Two strictly correlated electrons in a harmonic wire

On a continuous line, ρ is the density of oscillator levels of unit length, occupied by 1 in n = 0 and 1 in n = 2. Pairs at distance d repel with w = 1/(d + 1). V is the least mean repulsion of any plan, a joint distribution of the two positions with density ρ.

Bounds on the repulsion are rounded outwards (lower ones down, upper ones up). Gaps come from the printed numbers.

Let N(x) be the mean number to the left of x. For falling, convex w, Seidl's plan is optimal (Colombo, De Pascale and Di Marino): draw t uniformly from (0, 1), and put the electrons where N(x) = t and t + 1. It keeps the count in every interval as steady as whole numbers allow. Here the electrons' territories meet at x = 0.00.

To bound its energy, cut t into K equal slices. Since w is convex, a pair's mean repulsion in a slice is at least w at its mean distance (Jensen), and at most the chord of w there, drawn across all distances that the positions' ranges allow (w at the least, if they are unbounded). For K = 5, with the chords from unrounded positions:
t | ranges of the positions | mean positions | repulsion ≥ | ≤
0 to 0.2 | −∞ to −1.69, 0.00 to 0.25 | −2.06, 0.12 | 0.314 | 0.372
0.2 to 0.4 | −1.69 to −1.20, 0.25 to 0.60 | −1.450, 0.406 | 0.350 | 0.358
0.4 to 0.6 | −1.20 to −0.60, 0.60 to 1.20 | −0.90, 0.90 | 0.357 | 0.376
0.6 to 0.8 | −0.60 to −0.25, 1.20 to 1.69 | −0.406, 1.450 | 0.350 | 0.358
0.8 to 1 | −0.25 to 0.00, 1.69 to ∞ | −0.12, 2.06 | 0.314 | 0.372

Averaging over the slices, with the last upper bound standing for V in gap/V:
K | V ≥ | V ≤ | gap/V | time
1 | 0.336 | 1.000 | 196% | 0.01 s
2 | 0.336 | 0.528 | 57% | 0.01 s
5 | 0.3370 | 0.3672 | 8.9% | 0.03 s
20 | 0.3378 | 0.3410 | 0.95% | 0.07 s
100 | 0.33792 | 0.33827 | 0.10% | 0.3 s
500 | 0.337934 | 0.337981 | 0.014% | 2 s

The dual certificate is the Kantorovich potential u, whose slope at x is the leftward force from the other electron when one is at x. With u(−∞) = 0, uncertified and from unrounded positions:
x | ρ | N(x) | the other | u′ | u
−2.5 | 0.073 | 0.019 | 0.0 | 0.081 | 0.286
−2 | 0.26 | 0.098 | 0.1 | 0.103 | 0.331
−1.5 | 0.42 | 0.279 | 0.4 | 0.122 | 0.388
−1 | 0.31 | 0.469 | 0.8 | 0.128 | 0.451
−0.5 | 0.49 | 0.644 | 1.3 | 0.126 | 0.515
0.5 | 0.49 | 1.356 | −1.3 | −0.126 | 0.515
1 | 0.31 | 1.531 | −0.8 | −0.128 | 0.451
1.5 | 0.42 | 1.721 | −0.4 | −0.122 | 0.388
2 | 0.26 | 1.902 | −0.1 | −0.103 | 0.331
2.5 | 0.073 | 1.981 | 0.0 | −0.081 | 0.286